Strictly correlated electrons in Ti⁻ 1s² (2s,2p)⁸ (3s,3p)⁸ 3d³ (4s,4p)²

In the continuum and atomic units, Ti⁻ is given a spherical model density ρ by Slater's rules, with ζ rounded to two decimals. Each shell's radial distribution is ∝ r²ⁿ exp(−2ζr): 1s² has n = 1, ζ = 22 − 0.3 = 21.7; (2s,2p)⁸ has n = 2, ζ = (22 − 7·0.35 − 2·0.85)/2 → 8.93; (3s,3p)⁸ has n = 3, ζ = (22 − 7·0.35 − 8·0.85 − 2)/3 → 3.58; 3d³ has n = 3, ζ = (22 − 2·0.35 − 18)/3 → 1.1; (4s,4p)² has n = 3.7, ζ = (22 − 0.35 − 11·0.85 − 10)/3.7 → 0.62. Pairs at distance d repel with w = 1/d. V is the least mean repulsion of any plan, a joint distribution of the 23 positions with density ρ.

Bounds on V are rounded outwards (lower ones down, upper ones up), and percentages come from the printed numbers unless stated otherwise. Each ⟨1/r⟩_k is rounded up.

Per electron, the shells have
shell | ⟨1/r⟩ | ⟨r⟩ | ⟨r²⟩ | mean 1/d with itself and later shells
1s | 21.7 | 0.0691 | 0.00637 | 13.56, 4.387, 1.193, 0.3667, 0.1676
2sp | 4.46 | 0.280 | 0.0940 | 3.244, 1.184, 0.3667, 0.1676
3sp | 1.19 | 0.978 | 1.09 | 0.9241, 0.3635, 0.1676
3d | 0.367 | 3.18 | 11.6 | 0.2840, 0.1631
4sp | 0.168 | 6.77 | 51.4 | 0.1334
The Hartree energy is U = ½∬ρρ/d ≈ 2·13.56 + 16·4.387 + 16·1.193 + 6·0.3667 + 4·0.1676 + 32·3.244 + 64·1.184 + 24·0.3667 + 16·0.1676 + 32·0.9241 + 24·0.3635 + 16·0.1676 + 4.5·0.2840 + 6·0.1631 + 2·0.1334 ≈ 353.8. The unrounded terms give 353.832, which is used below.

A first bound uses only ∫r²ρ ≈ 2·0.00637 + 8·0.0940 + 8·1.09 + 3·(1400/121) + 2·51.4 ≈ 147. As Σ_{i<j} d² = 23Σ|r_i|² − |Σr_i|², the mean d² of the 253 pairs is at most (1/11)·147 ≈ 13.4, and since w is falling and convex in d², V is at least 253 times w at that d²: V ≥ 69.

A simple plan puts electron k in the k-th concentric shell of unit charge, in a random direction. By Newton's theorem it sees the inner ones as central charges, so V ≤ Σ(k − 1)⟨1/r⟩_k ≤ 1·12.6 + 2·7.89 + 3·5.90 + 4·4.84 + 5·4.13 + 6·3.59 + 7·3.12 + 8·2.69 + 9·2.26 + 10·1.85 + 11·1.53 + 12·1.31 + 13·1.15 + 14·1.02 + 15·0.899 + 16·0.786 + 17·0.655 + 18·0.480 + 19·0.338 + 20·0.253 + 21·0.183 + 22·0.120 ≤ 316.

Upper bounds. The mean number N(r) within r is 1, 2, … at r = 0.0598, 0.105, 0.151, 0.189, 0.225, 0.261, 0.300, 0.345, 0.404, 0.488, 0.599, 0.714, 0.822, 0.930, 1.05, 1.19, 1.38, 1.74, 2.54, 3.45, 4.63, 6.60. Cut ρ into 2300 thin shells of equal weight, deal them into 100 equally likely configurations, optimize each one's angles and rotate it at random. Placing electrons at N(r) = t, 1 + t, 2 + t, … for 0 < t < 1 gives V ≤ 284.35, the zigzag t, 2 − t, 2 + t, 4 − t, 4 + t, … gives 283.38, and annealing the deal gives 283.29 (17 s).

Lower bounds. Suppose w ≥ g = u(r) + u(r′) + Σ_{l≤L} K_l(r, r′) P_l(cos θ) at all radii and mutual angles θ, where each kernel K_l is positive semidefinite. Summed over all pairs and self-pairs, its term is a sum of squared multipole moments, which average at least those of ρ (zero for l > 0). So V ≥ 22∫ρu + ½∬ρρK₀ − ½Σ∫ρK_l(r, r). A semidefinite program finds g in 22 radial splines, and interval arithmetic checks it everywhere, lowering it slightly where needed. Gaps to the best plan are relative to U − V ≈ 70.5:
L | unknowns | V ≥ | gap | time | g at r = r′ = 0.66
0 | 253 | 226.90 | 80% | 8 s | 0.757
1 | 506 | 274.96 | 12% | 21 s | 1.065 + 0.439 cos θ
2 | 759 | 281.44 | 2.6% | 23 s | 1.154 + 0.566 cos θ + 0.170 P₂
3 | 1012 | 282.90 | 0.55% | 25 s | 1.202 + 0.652 cos θ + 0.266 P₂ + 0.068 P₃
4 | 1265 | 282.92 | 0.52% | 28 s | 1.208 + 0.666 cos θ + 0.282 P₂ + 0.080 P₃ + 0.006 P₄

So 282.92 ≤ V ≤ 283.29, and rounding outwards, −70.92 ≤ V − U ≤ −70.54. What follows is uncertified. In the best plan, multipole fluctuations account for 3% of the unrounded gap (l = 1), 7% (l = 2) and 7% (l = 3). The rest is any other l, w − g on the plan's pairs, and discretization. The point-charge-plus-continuum model of V − U, −1.451∫ρ^(4/3) + 0.005317∫|∇ρ|²/ρ^(4/3) ≈ −74.24 + 3.75 = −70.49, misses that bracket by at most 0.1% of U − V.

The bound's derivative approximates the Kantorovich potential v = δV/δρ; a trap −v would balance the repulsion. The last three columns are averages over the best plan, for an electron at r and for the count within r:
r | N(r) | ρ | v − v(9.9) | r² × outward force | distance to nearest neighbour | count's variance
0.025 | 0.19 | 2217 | 59.9 | 0.04 | 0.12 | 0.2
0.044 | 0.61 | 1006 | 58.3 | 0.19 | 0.11 | 0.2
0.15 | 2.99 | 84 | 46.3 | 2.28 | 0.15 | 0.2
0.24 | 5.43 | 39 | 38.5 | 4.25 | 0.22 | 0.6
0.34 | 7.90 | 14 | 32.2 | 6.24 | 0.28 | 0.7
0.52 | 10.30 | 2.7 | 24.6 | 8.84 | 0.43 | 0.3
0.79 | 12.70 | 1.2 | 18.1 | 11.43 | 0.65 | 1.0
1.1 | 15.41 | 0.49 | 13.6 | 13.59 | 0.87 | 0.8
1.5 | 17.43 | 0.11 | 10.2 | 15.31 | 1.2 | 0.6
3.4 | 19.95 | 0.0072 | 3.85 | 18.76 | 2.7 | 0.1
7.8 | 22.40 | 0.00036 | 0.574 | 20.94 | 6.7 | 0.2
9.9 | 22.80 | 9.5×10⁻⁵ | 0 | 21.36 | 8.8 | 0.2

How closely the rounded series for g follow w at r = r′ = 0.66:
θ | w | L = 1 | L = 2 | L = 4
15° | 5.804 | 1.489 | 1.854 | 2.173
30° | 2.927 | 1.445 | 1.750 | 1.987
45° | 1.980 | 1.375 | 1.597 | 1.733
60° | 1.515 | 1.285 | 1.416 | 1.469
75° | 1.244 | 1.179 | 1.233 | 1.241
90° | 1.071 | 1.065 | 1.069 | 1.069
105° | 0.955 | 0.951 | 0.940 | 0.951
120° | 0.875 | 0.846 | 0.850 | 0.873
150° | 0.784 | 0.685 | 0.770 | 0.782
180° | 0.758 | 0.626 | 0.758 | 0.750

Each program's dual is a relaxed pair distribution. In any plan 23 + 2⟨Σ_{i<j} P_l(cos θ)⟩ is a mean square, but these distributions need to keep it nonnegative only for l ≤ L:
l | L = 1 | L = 2 | L = 4 | plan
1 | 0.4 | 0.1 | 0.2 | 0.3
2 | −207 | 1.6 | 2.6 | 1.9
3 | 52 | −176 | 8 | 9
4 | 184 | 172 | 32 | 26
5 | −10 | −11 | 37 | 25
6 | −89 | 131 | 49 | 29